Barta bounds for the 1sσ level of ON¹⁴⁺ at R = 0.25

An electron in ℝ³ has H = −½Δ − 8/r_A − 7/r_B in atomic units, with A and B fixed 0.25 apart. With ξ = (r_A+r_B)/0.25 and η = (r_B−r_A)/0.25, 1sσ is f(ξ)g(η), where f has no node and g has no node. We enclose its energy E without any integral.

Bounds are rounded outwards (lower ones down, upper ones up). Gaps come from the printed bounds.

The atomic ψ = exp(−8r_A) has Hψ/ψ = −32 − 7/r_B, which has no floor. With both cusps, exp(−8r_A − 7r_B) has Hψ/ψ = −113/2 − 56cos θ, where AB subtends θ at the electron, so −225/2 ≤ E ≤ −1/2.

For E = −32p², 2r_Ar_B(H−E) acts on fg as the sum of
X = −(ξ²−1)∂² − 2ξ∂ + p²(ξ²−1) − 3.75ξ and Y = −(1−η²)∂² + 2η∂ + p²(1−η²) − 0.25η.
X's lowest eigenvalue α and Y's lowest β grow with p and cancel at 1sσ, so α + β ≥ 0 at some p proves E ≥ −32p². By Barta's inequality they lie within the ranges of Xf/f and Yg/g for positive trial functions.

From below, take p = 1.428, t = (ξ−1)/(ξ+1) in [0,1), and f = (ξ+1)^(0.314) e^(−1.428ξ)h(t). Then Xf/f has the term (2.856×1.314 − 3.75)ξ ≥ 0.002784, and the rest is −1.2108 − 0.0986t − [t(1−t)²h″ + (1 − 7.084t + 0.372t²)h′]/h. Put h = exp(∫v dt) with v = 0.015. That makes the rest
−1.2258 + 0.0074t − 0.0051t² − 0.0002t³,
whose turning and end values are −1.2258 at t = 0, −1.2232 at 0.69 and −1.2237 at 1. Adding the ξ term's 0.002784, α ≥ −1.223.
Put g = exp(∫v dη) with v = 0.168 + 0.693η − 0.077η². Then Yg/g = 2.0392 − 0.25η − 2.0392η² − (1−η²)(0.7212 + 0.0788η + 0.4544η² − 0.1067η³ + 0.0059η⁴) + 2η(0.168 + 0.693η − 0.077η²)
= 1.3180 + 0.0072η − 0.3863η² + 0.0316η³ + 0.4484η⁴ − 0.1067η⁵ + 0.0059η⁶,
whose turning and end values are 1.4540 at η = −1, 1.2338 at −0.63, 1.3180 at 0.01, 1.2349 at 0.70 and 1.3180 at 1. So β ≥ 1.233, α + β ≥ 0.01, and E ≥ −32(1.428)² ≥ −65.3. Here and below, coefficients are shown rounded, but each step and value uses the exact ones.

From above, take p = 1.403, and f = (ξ+1)^(0.336) e^(−1.403ξ)h(t). Then Xf/f has the term (2.806×1.336 − 3.75)ξ ≤ −0.001184, and the rest is −1.2788 − 0.1129t − [t(1−t)²h″ + (1 − 6.94t + 0.328t²)h′]/h. Put h = exp(∫v dt) with v = 0.017. That makes the rest
−1.2958 + 0.0048t − 0.0050t² − 0.0003t³,
whose turning and end values are −1.2958 at t = 0, −1.2947 at 0.46 and −1.2963 at 1. Adding the ξ term's −0.001184, α ≤ −1.295.
Put g = exp(∫v dη) with v = 0.223 + 0.642η − 0.098η². Then Yg/g = 1.9684 − 0.25η − 1.9684η² − (1−η²)(0.6917 + 0.0903η + 0.3685η² − 0.1258η³ + 0.0096η⁴) + 2η(0.223 + 0.642η − 0.098η²)
= 1.2767 + 0.1057η − 0.3611η² + 0.0202η³ + 0.3589η⁴ − 0.1258η⁵ + 0.0096η⁶,
whose turning and end values are 1.2840 at η = −1, 1.1272 at −0.69, 1.2847 at 0.16, 1.2465 at 0.73 and 1.2840 at 1. So β ≤ 1.285, α + β ≤ −0.01, and E ≤ −32(1.403)² ≤ −62.9.

At p = 1.428, α's floor −1.223 becomes −1.31 without the coefficient 0.015. At p = 1.428, β's floor 1.233 becomes 0.98 without the coefficient 0.168, −0.07 without the coefficient 0.693 and 1.193 without the coefficient −0.077. Without (ξ+1)^(0.314), Xf/f would fall like −0.894ξ and give no bound.

Tuning p and the polynomials in the two exponents, of the listed degrees in t and η, gives these bounds on E. It starts from a fit to the finite-difference results below. The slack is how far the floors lie under α and β at the true p.
degrees | lower | upper | gap/(−E) | slack under α, β | time
0, 0 | −126 | −52 | 115% | 0.09, 2 | 4 ms
0, 1 | −113 | −56 | 89% | 0.09, 1 | 50 ms
1, 2 | −65.6 | −62.7 | 4.5% | 0.0006, 0.07 | 80 ms
1, 3 | −65.1 | −63.2 | 3.0% | 0.0006, 0.04 | 90 ms
2, 4 | −64.32 | −64.04 | 0.44% | 1×10⁻⁵, 0.008 | 90 ms
3, 6 | −64.175 | −64.150 | 0.039% | <10⁻⁶, 0.0006 | 90 ms
4, 8 | −64.1640 | −64.1620 | 0.0031% | <10⁻⁶, 5×10⁻⁵ | 0.1 s

Finite differences, uncertified, give E ≈ −64.1630 and α = −β ≈ −1.257. At degree 3, the best Yg/g touches its floor at −0.63 (weight 0.46) and 0.70 (weight 0.54), the weights being the Lagrange multipliers of the search for the highest floor. As a distribution these have ⟨η⟩ = 0.09 and ⟨η²⟩ = 0.45, against the true 0.13 and 0.40.